Ground-state phase diagram of the Ising model on the stacked triangular lattice

The infinite stacked triangular lattice consists of the integer points (x, y, z), with metric R² = x² + xy + y² + 2z². Each site has a spin σ = ±1, and H = Σ J σᵢσⱼ + Σ Y σᵢσⱼσₖσₗ, counting each pair once, with couplings labelled by symmetry class. Y acts on every image of the rhombus (0,0,0), (1,0,0), (0,1,0), (1,1,0) (3 per site).

class | R² | example | pairs per site
1 | 1 | (0,0,0) to (1,0,0) | 3
2 | 2 | (0,0,0) to (0,0,1) | 1
3′ | 3 | (0,0,0) to (1,1,0), Δz = 0 | 3

Bound the ground-state energy per site, E₀, for all real J₁, J₂, J₃′ and Y.

With spatial averages C = ⟨σᵢσⱼ⟩ and U = ⟨σᵢσⱼσₖσₗ⟩, the energy per site is E = 3J₁C₁ + J₂C₂ + 3J₃′C₃′ + 3YU. An inequality that holds in every state of a small cluster can be averaged over all the cluster's symmetry images. That makes it a linear constraint on these moments in any configuration, periodic or not. Below, a, b, c, … are the values on a cluster's sites, in order, and brackets give the classes of their pairs.

On the equilateral triangle a (2,0,0), b (0,1,0), c (1,2,0) [all pairs in class 3′], ⟨(a+b+c)²⟩ = 3 + 6C₃′ ≥ 1, as the sum is odd, so L₁ = 1 + 3C₃′ ≥ 0.
On the rhombus a (0,0,0), b (1,0,0), c (0,1,0), d (1,1,0), add these lines, whose means follow the arrows:
  −bc → −C₁
  −ad → −C₃′
  abcd → U
Over 2⁴ states the least sum is −1, so L₂ = 1 − C₁ − C₃′ + U ≥ 0.
On the sites of L₂, add:
  −bc → −C₁
  ad → C₃′
  −abcd → −U
Over 2⁴ states the least sum is −1, so L₃ = 1 − C₁ + C₃′ − U ≥ 0.
On the sites of L₂, add:
  bc → C₁
  −ad → −C₃′
  −abcd → −U
Over 2⁴ states the least sum is −1, so L₄ = 1 + C₁ − C₃′ − U ≥ 0.
On the rhombus a (0,0,0), b (1,0,0), c (0,1,0), d (1,1,0) [ab, ac, bc, bd, cd in class 1; ad in 3′; abcd in U], ⟨(1−a)(1+b)(1+c)(1−d) + (1+a)(1−b)(1−c)(1+d)⟩ = 2 − 6C₁ + 2C₃′ + 2U, so L₅ = 1 − 3C₁ + C₃′ + U ≥ 0.
On the sites of L₅, ⟨(1−a)(1−b)(1−c)(1−d) + (1+a)(1+b)(1+c)(1+d)⟩ = 2 + 10C₁ + 2C₃′ + 2U, so L₆ = 1 + 5C₁ + C₃′ + U ≥ 0.

These, with the obvious 1 + C₂ ≥ 0 and 1 − C₂ ≥ 0, enclose a polytope with 12 vertices. As E is linear, its least value at a vertex bounds E₀ from below.

vertex | k with Lₖ = 0 | C₁ | C₂ | C₃′ | U | E
I | 2, 3, 4, 5 | 1 | 1 | 1 | 1 | 3J₁ + J₂ + 3J₃′ + 3Y
II | 2, 3, 4, 5 | 1 | −1 | 1 | 1 | 3J₁ − J₂ + 3J₃′ + 3Y
III | 1, 3, 4, 6 | −1/3 | 1 | −1/3 | 1 | J₂ + 3Y − J₁ − J₃′
IV | 1, 3, 4, 6 | −1/3 | −1 | −1/3 | 1 | 3Y − J₁ − J₂ − J₃′
V | 2, 4, 6 | −1/3 | 1 | 1 | −1/3 | J₂ + 3J₃′ − J₁ − Y
VI | 1, 3, 5 | 1/3 | 1 | −1/3 | 1/3 | J₁ + J₂ − J₃′ + Y
VII | 1, 3, 5 | 1/3 | −1 | −1/3 | 1/3 | J₁ − J₂ − J₃′ + Y
VIII | 2, 5, 6 | 0 | 1 | 0 | −1 | J₂ − 3Y
IX | 2, 4, 6 | −1/3 | −1 | 1 | −1/3 | 3J₃′ − J₁ − J₂ − Y
X | 1, 5, 6 | 0 | 1 | −1/3 | −2/3 | J₂ − J₃′ − 2Y
XI | 2, 5, 6 | 0 | −1 | 0 | −1 | −J₂ − 3Y
XII | 1, 5, 6 | 0 | −1 | −1/3 | −2/3 | −J₂ − J₃′ − 2Y

Periodic structures realize these:
I: σ = +1 everywhere.
II: σ = −1 only where z ≡ 0 mod 2 (2-site cell).
III: σ = −1 only where y ≡ 0 mod 2 (2-site cell).
IV: σ = −1 only where y + z ≡ 0 mod 2 (2-site cell).
V: σ = −1 only where x − y ≡ 0 mod 3 (3-site cell).
VI: σ = −1 only where y ≡ 0, 1 mod 4 (4-site cell).
VII: σ = −1 only where y + 2z ≡ 0, 1 mod 4 (4-site cell).
VIII: σ = +1 only at (0,0,0), with periods (0,0,1), (2,0,0), (0,2,0) (4-site cell).
IX: σ = −1 only where 2x − 2y + 3z ≡ 0, 1, 2 mod 6 (6-site cell).
X: σ = −1 only at (0,0,0), (1,0,0), (1,1,0), (1,3,0), with periods (0,0,1), (2,0,0), (−2,4,0) (8-site cell).
XI: σ = −1 only at (0,0,0), (1,0,0), (1,1,0), (0,1,1), with periods (2,0,0), (0,2,0), (0,0,2) (8-site cell).
XII: σ = −1 only at (0,0,0), (1,0,0), (0,1,1), (0,2,1), with periods (2,−2,0), (1,1,1), (1,1,−1) (8-site cell).

As all 12 are realized, the bound is always exact. A realized vertex is a ground state wherever no adjacent vertex (in brackets) is lower, for example:
X: 5Y ≥ J₁ (III), J₁ + 3Y ≥ 0 (VI), J₃′ ≥ Y (VIII), J₂ ≤ 0 (XII).
XI: J₁ + J₃′ + 2Y ≥ 0 (II), J₂ ≥ 0 (VIII), 3J₃′ + 2Y ≥ J₁ (IX), Y ≥ J₃′ (XII).
XII: 5Y ≥ J₁ (IV), J₁ + 3Y ≥ 0 (VII), J₂ ≥ 0 (X), J₃′ ≥ Y (XI).

The last table starts from the box in which each moment has its own range, and admits the Lₖ by cluster size. It counts the region's vertices and those that a structure realizes. The searches whose results were kept took 1 s.

inequalities | vertices | realized | relative volume
none | 16 | 2 | 8.53
up to 3 sites | 16 | 2 | 5.68
up to 4 sites | 12 | 12 | 1.00